Diffusion coefficient of an exclusion process whose hops depend on four neighbours

Each site of an infinite chain is empty (0) or holds a particle (1). Strings of adjacent sites change at these rates:
001000 ⇌ 000100: 1 both ways
001001 ⇌ 000101: 1 both ways
001010 ⇌ 000110: 3 both ways
001011 ⇌ 000111: 1 both ways
011000 ⇌ 010100: 3 both ways
011001 ⇌ 010101: 1 both ways
011010 ⇌ 010110: 3 both ways
011011 ⇌ 010111: 2 both ways
101000 ⇌ 100100: 1 both ways
101001 ⇌ 100101: 3 both ways
101010 ⇌ 100110: 1 both ways
101011 ⇌ 100111: 1 both ways
111000 ⇌ 110100: 1 both ways
111001 ⇌ 110101: 1 both ways
111010 ⇌ 110110: 2 both ways
111011 ⇌ 110111: 1 both ways
In equilibrium the sites are independent, and 0, 1 have probabilities 3/4, 1/4. Particles are conserved, so there is no gap: if nothing else is conserved, hydrodynamics predicts that a wave of small wave number k relaxes at the rate Dk². Bound the Green–Kubo coefficient D.

Bounds are rounded outwards (lower ones down, upper ones up). Percentages come from the printed bounds, and the one after “at least” is rounded down.

The density is 1/4, and the particle number's variance per site is χ = 3/16. By the Varadhan–Spohn formula, Dχ is the infimum of ΣPc(d + δG)². The sum is over the forward moves, of probability P, rate c and particle displacement d, and δG is the change in any weighted count G of local patterns. G = 0 gives Dχ ≤ (243/4096) + (81/4096) + (81/4096)(3) + (27/4096) + (81/4096)(3) + (27/4096) + (27/4096)(3) + (9/4096)(2) + (81/4096) + (27/4096)(3) + (27/4096) + (9/4096) + (27/4096) + (9/4096) + (9/4096)(2) + (3/4096) = 609/2048, so D ≤ 203/128.

Upper bounds. Let N count a pattern, with * for any site. Scaling one count optimally removes b²/A, where b = ΣPc·d·δG and A = ΣPc·δG². For G = N(1**11) − N(11**1), the flux Pc, in units of 1/524288, splits by (d, δG) as (1, −2): 729, (1, −1): 24543, (1, 0): 114378, (1, 1): 16011, (1, 2): 243. The distinct gains from a pattern of up to 5 sites that contains no 0, alone or less its mirror image:
G | b | A | D ≤
N(1*11) | 81/16384 | 0.05630 | 1.584
N(1**11) | −297/32768 | 0.06248 | 1.579
N(1*111) | 135/65536 | 783/65536 | 1.585
N(1*11) − N(11*1) | 81/8192 | 135/1024 | 1.582
N(1**11) − N(11**1) | −297/16384 | 0.08477 | 1.566
N(1*111) − N(111*1) | 135/32768 | 0.01988 | 1.582
Together, N(1**11) − N(11**1), N(1*111) − N(111*1) and N(1*11) − N(11*1) have A = [[0.08477,0.01159,−0.02822], [0.01159,0.01988,0.01710], [−0.02822,0.01710,135/1024]] and b = (−297/16384, 135/32768, 81/8192). The weights −A⁻¹b = (0.282, −0.404, 0.0376) remove b·A⁻¹b, and give D ≤ 1.552.

Lower bounds. Take other reversible rates a, of either sign, on the same moves, such that forward minus backward rates in a window equal h(window less its last site) − h(window less its first). Then ΣPa·δG = 0 for every G, and Cauchy–Schwarz gives Dχ ≥ (ΣPad)²/Σ(Pa²/c).
With each rule padded to 6 sites, take a = 5 for 001000→000100, 4 for 001001→000101, 10 for 001010→000110, 6 for 001011→000111, 10 for 011000→010100, 9 for 011001→010101, 12 for 011010→010110, 8 for 011011→010111, 4 for 101000→100100, 3 for 101001→100101, 9 for 101010→100110, 5 for 101011→100111, 6 for 111000→110100, 5 for 111001→110101, 8 for 111010→110110, 4 for 111011→110111. Then h = 5[**1**] − [**1*1] + 5[**11*] − 3[**111] + [*1**1] − 6[*1*1*] + 3[*1*11] + 5[*11**] − 3[*111*] + [1**1*] − [1*1**] + 3[11*1*] − 3[111**], where brackets test a pattern. So Dχ ≥ (309/256)²/(5709/1024), and D ≥ 1.393.

Optimizing over all patterns, or all such rates, within a window:
sites | independent choices of a | D ≥ | D ≤ | seconds
2 | – | – | 1.586 | <0.01
3 | – | – | 1.586 | <0.01
4 | – | – | 1.582 | <0.01
5 | – | – | 1.552 | 0.01
6 | 4 | 1.395 | 1.542 | 0.1
7 | – | – | 1.5407 | 0.1
8 | 10 | 1.448 | 1.5400 | 0.7
10 | 32 | 1.5308 | – | 1

So 1.5308 ≤ D ≤ 1.5400, a width of 0.60% of the upper bound. The uncorrelated estimate G = 0 is too high by at least 2.9%. With the same rates at other densities (a on 8 sites, G on 7):
density | bound from G = 0 | D ≥ | D ≤
1/28 | 1.133 | 1.126 | 1.132
1/10 | 1.326 | 1.287 | 1.315
1/2 | 1.625 | 1.438 | 1.544
3/4 | 1.399 | 1.315 | 1.346